27 + 27 unequal charges on the sphere S⁵ with the inverse-cube repulsion 1/r³

54 classical particles lie on the unit sphere in ℝ⁶: 27 of kind A with charge q = 1 and 27 of kind B with charge q = 2. A pair at chord distance r has the energy qq′ times 1/r³. Enclose the lowest total energy E₀.

Bounds are rounded outwards (lower ones down, upper ones up). Unless stated otherwise, gaps come from the printed bounds, and shares of the gap are rounded so that they add up.

With t = x·y = 1 − r²/2, two unit charges have f(t) = 1/(2 − 2t)^(3/2). The zonal polynomials of S⁵ are P₁ = t, P₂ = (6t² − 1)/5, P₃ = (8t³ − 3t)/5, P₄ = (80t⁴ − 48t² + 3)/35, … By the addition theorem, Σ_ij z_i z_j P_k(t_ij) ≥ 0 for any weights z.

First take z = q. Then any h = Σ c_k P_k ≤ f with c₁, c₂, … ≥ 0 gives E₀ ≥ [6561c₀ − 135h(1)]/2, as Σq = 81 and Σq² = 135. That is the Delsarte–Yudin problem for M = 243/5 ≈ 48.6 equal particles. If their low multipoles vanished, a particle's partners would have Σ t^j = M⟨t^j⟩ − 1, with the uniform average ⟨t^j⟩, that is −1, 7.1, −1, 2.0375, −1, 0.5188, … The best h of degree m touches f at the nodes t of their Gauss or Radau rule, with weights w, and proves 67.5 Σ w f. The table uses the unrounded t and w.
m | t (w) | f(t) | lower bound
1 | −0.021 (47.6) | 0.3427 | 1101
2 | −1 (6.39), 0.131 (41.21) | 0.1250, 0.4364 | 1267
3 | −0.448 (21.4), 0.328 (26.2) | 0.2030, 0.6411 | 1427.0
4 | −1 (1.3), −0.332 (24.2), 0.377 (22.1) | 0.1250, 0.2301, 0.7187 | 1458.8
5 | −0.811 (3.29), −0.274 (23.53), 0.391 (20.78) | 0.1451, 0.2458, 0.7430 | 1465.0

A single h touches f at the same t for all pairs, whatever their charges. Instead give pairs of the kinds a and b their own h_ab = c_ab + Σ G_k[a, b] P_k ≤ f. If the matrices G_k are positive semidefinite, each multipole term T_k = ½ Σ_ij q_i q_j G_k[a_i, a_j] P_k(t_ij) is nonnegative, and E is a constant plus Σ_pairs qq′(f − h_ab) + Σ T_k. A certificate of degree 4, checked in interval arithmetic, is
h_AA = 0.52339 + 1.0062 P₁ + 1.121 P₂ + 0.9364 P₃ + 0.4232 P₄
h_AB = 0.51777 + 0.9501 P₁ + 1.0154 P₂ + 0.768 P₃ + 0.3099 P₄
h_BB = 0.50949 + 0.8976 P₁ + 0.9198 P₂ + 0.6337 P₃ + 0.227 P₄
The G_k pass an exact positivity test, with determinants 0.00048, 5.9×10⁻⁵, 0.0036, 2.8×10⁻⁵. The constant is qq′c_ab for each pair, less ½q² Σ_k G_k[a, a] for each particle:
E₀ ≥ 351 × 0.52339 + 1458 × 0.51777 + 1404 × 0.50949 − 13.5 × 3.4868 − 54 × 2.6781 = 1462.25331.

Semidefinite programs give the best certificates. The middle columns are the dual optimum's nearest shell with at least 0.05 partners, as t (partners), and are uncertified.
degree | A around A | A around B | B around B | lower bound | seconds
1 | −0.004 (26) | −0.017 (27) | −0.029 (26) | 1101 | 0.07
2 | 0.159 (21.58) | 0.138 (23.73) | 0.117 (22.39) | 1268 | 0.08
4 | 0.46 (10.18) | 0.397 (12.29) | 0.332 (13) | 1462.4 | 0.1
5 | 0.51 (8.23) | 0.42 (10.84) | 0.336 (13.05) | 1472.21 | 0.1
6 | 0.51 (8.23) | 0.42 (10.84) | 0.336 (13.05) | 1472.21 | 0.2
10 | 0.51 (8.23) | 0.42 (10.84) | 0.336 (13.05) | 1472.21 | 0.4
18 | 0.51 (8.23) | 0.42 (10.84) | 0.336 (13.05) | 1472.21 | 0.8

The best of 800 numerical descents has its nearest pairs in these ranges (up to four in a row).
pairs | t (partners) | energy of all such pairs
A around A | 0.64 to 0.37 (7.56), 0.28 to −0.45 (15.48), −0.54 to −0.85 (2.96) | 188.735
A around B | 0.53 to −0.97 (27) | 667.603
B around B | 0.44 to 0.2 (12.81), 0.04 (0.07), −0.09 (0.07), −0.17 to −0.52 (12.15) | 622.404
So 1472.21 ≤ E₀ ≤ 1478.75. Relative to the correlation energy (the 703.1 saved over random positions), the gap is 2.0% with a single h of degree 5, and with matrices 54% at degree 1, 30% at 2, 2.3% at 4, 0.93% at 5, 0.93% at 6, 0.93% at 10 and 0.93% at 18.

From unrounded values, the last gap comes from f − h on AB pairs (38%), f − h on AA pairs (26%), T₅ (15%), f − h on BB pairs (12%) and other terms, each no larger (9% in all). In the degree-18 certificate, the top eigenvectors of G₁, G₂, …, times the charges, weight a B 1.86, 1.74, 1.57, 1.35, 1 times as much as an A, against the charge ratio 2.